Ground-state bootstrap of a loop of four Josephson junctions

Superconducting islands 1, 2 and 3 and the ground, 0, are joined by the junctions 1–0, 1–3, 2–0 (area 0.5) and 2–3 (area 2, flux phase π/2). A junction of the default area, 1, has capacitance C and Josephson energy 2, in units of e²/2C. A further capacitance 2C joins each of 1–2 and 2–3. H = 4nᵀc⁻¹n + V, where c is the capacitance matrix in units of C, nⱼ = −i ∂/∂φⱼ counts Cooper pairs, with no cut-off, and
  V = −2 cos φ₁ − cos φ₂ − 2 cos(φ₁ − φ₃) + 4 sin(φ₂ − φ₃).
Bound the ground energy E₀ on both sides.

Bounds, including derived ones, are rounded outwards (lower ones down, upper ones up). Gaps and growth factors come from the printed numbers.

Here c = [4, −2, −1; −2, 6.5, −4; −1, −4, 5], so the charging energy is (132n₁² + 224n₁n₂ + 232n₁n₃ + 152n₂² + 288n₂n₃ + 176n₃²)/47. For an angle θ, write i[H, θ] = 2κm with [θ, m] = i, and V′ = i[m, V]. The stationarity of m sin tθ is the recursion 2κt⟨m cos tθ m⟩ = ⟨V′ sin tθ⟩ − ½κt³⟨cos tθ⟩. For instance, at t = 1:
  θ = φ₁: κ = 132/47, m = (33n₁ + 28n₂ + 29n₃)/33, V′ = (66 sin φ₁ + 28 sin φ₂ + 8 sin(φ₁ − φ₃) − 4 cos(φ₂ − φ₃))/33
    ⟨m cos θ m⟩ = (1551 − 2178⟨cos φ₁⟩ + 188⟨cos φ₃⟩ − 1551⟨cos 2φ₁⟩ − 658⟨cos(φ₁ + φ₂)⟩ + 658⟨cos(φ₁ − φ₂)⟩ − 188⟨cos(2φ₁ − φ₃)⟩ − 94⟨sin(φ₁ + φ₂ − φ₃)⟩ − 94⟨sin(φ₁ − φ₂ + φ₃)⟩)/8712
  θ = φ₁ − φ₃: κ = 76/47, m = (4n₁ − 8n₂ − 15n₃)/19, V′ = (8 sin φ₁ − 8 sin φ₂ + 38 sin(φ₁ − φ₃) + 28 cos(φ₂ − φ₃))/19
    ⟨m cos θ m⟩ = (893 + 188⟨cos φ₃⟩ − 722⟨cos(φ₁ − φ₃)⟩ + 658⟨sin(φ₁ − φ₂)⟩ − 188⟨cos(2φ₁ − φ₃)⟩ + 188⟨cos(φ₁ + φ₂ − φ₃)⟩ − 188⟨cos(φ₁ − φ₂ − φ₃)⟩ − 893⟨cos(2φ₁ − 2φ₃)⟩ + 658⟨sin(φ₁ + φ₂ − 2φ₃)⟩)/2888

For a real periodic F, H is the local energy ε = (H exp F)/exp F plus a positive form in the operators ∂ⱼ − ∂ⱼF. Take
  F = 0.4 cos φ₁ + 0.2 cos φ₂ + 0.5 cos(φ₁ − φ₃) − 1.3 sin(φ₂ − φ₃)
  ∂₁F = −0.4 sin φ₁ − 0.5 sin(φ₁ − φ₃)
  ∂₂F = −0.2 sin φ₂ − 1.3 cos(φ₂ − φ₃)
  ∂₃F = 0.5 sin(φ₁ − φ₃) + 1.3 cos(φ₂ − φ₃)
  ε = (−2845 − 2060 cos φ₁ − 830 cos φ₂ − 160 cos φ₃ − 104 sin φ₃ + 528 cos 2φ₁ + 448 cos(φ₁ + φ₂) − 2800 cos(φ₁ − φ₃) − 448 cos(φ₁ − φ₂) − 910 sin(φ₁ − φ₂) + 152 cos 2φ₂ + 6800 sin(φ₂ − φ₃) + 160 cos(2φ₁ − φ₃) − 160 cos(φ₁ + φ₂ − φ₃) + 104 sin(φ₁ + φ₂ − φ₃) + 104 sin(φ₁ − φ₂ + φ₃) + 160 cos(φ₁ − φ₂ − φ₃) − 104 sin(2φ₂ − φ₃) + 475 cos(2φ₁ − 2φ₃) − 910 sin(φ₁ + φ₂ − 2φ₃) − 1690 cos(2φ₂ − 2φ₃))/2350
A sum of squares proves ε ≥ −5.29, so E₀ ≥ −5.29.

At level L, an operator O combines products of up to L of V's exponentials, and of up to L − 1 with one nⱼ. Every state has ⟨O†O⟩ ≥ 0, and the ground state is stationary and has ⟨O†[H, O]⟩ ≥ 0 too. The least and greatest ⟨H⟩ that they allow bound E₀, by exactly checked semidefinite duals. The gap is from the lower bound to the best trial energy, relative to the zero-point energy, E₀ − min V ≈ 4.01.

L | operators | lower, from ⟨O†O⟩ alone | lower | upper | gap | seconds
1 | 12 | −4.93 | −4.78 | none | 0.081 | 0.1
2 | 62 | −4.493 | −4.4621 | −3.15 | 0.0021 | 30

Trial states give E₀ ≤ −1.52 (a product state) and E₀ ≤ −4.4535 (all |nⱼ| ≤ 9). With constraints left out at level 2:

restriction | lower | distance from the best trial energy grows by
no new operator uses φ₁ | −4.504 | ×5.9
no new operator uses φ₁ − φ₃ | −4.497 | ×5.1
no new operator uses φ₂ − φ₃ | −4.495 | ×4.8

The constraints bound other means too. The last two columns are uncertified.

mean of | certified at level 2, with ⟨H⟩ ≤ the trial energy | an optimum of ⟨O†O⟩ ≥ 0 at level 1 | product state
cos φ₁ | [0.510, 0.564] | 0.59 | 0.60
cos(φ₁ − φ₃) | [0.659, 0.686] | 0.68 | 0.33
cos φ₂ | [0.308, 0.341] | 0.37 | 0.50
sin(φ₂ − φ₃) | [−0.8396, −0.8346] | −0.84 | −0.35

With a flux phase of 0 on junction 2–3 instead, level 2 and a trial state put E₀ in [−4.7558, −4.7461], lower by at least 0.284. With a flux phase of π on junction 2–3 instead, level 2 and a trial state put E₀ in [−4.0314, −4.0252], higher by at least 0.422. The harmonic approximation min V + ½Σω, with min V ≈ −8.465 and ω ≈ 2.10, 3.12, 3.75, gives −3.98, which is provably too high.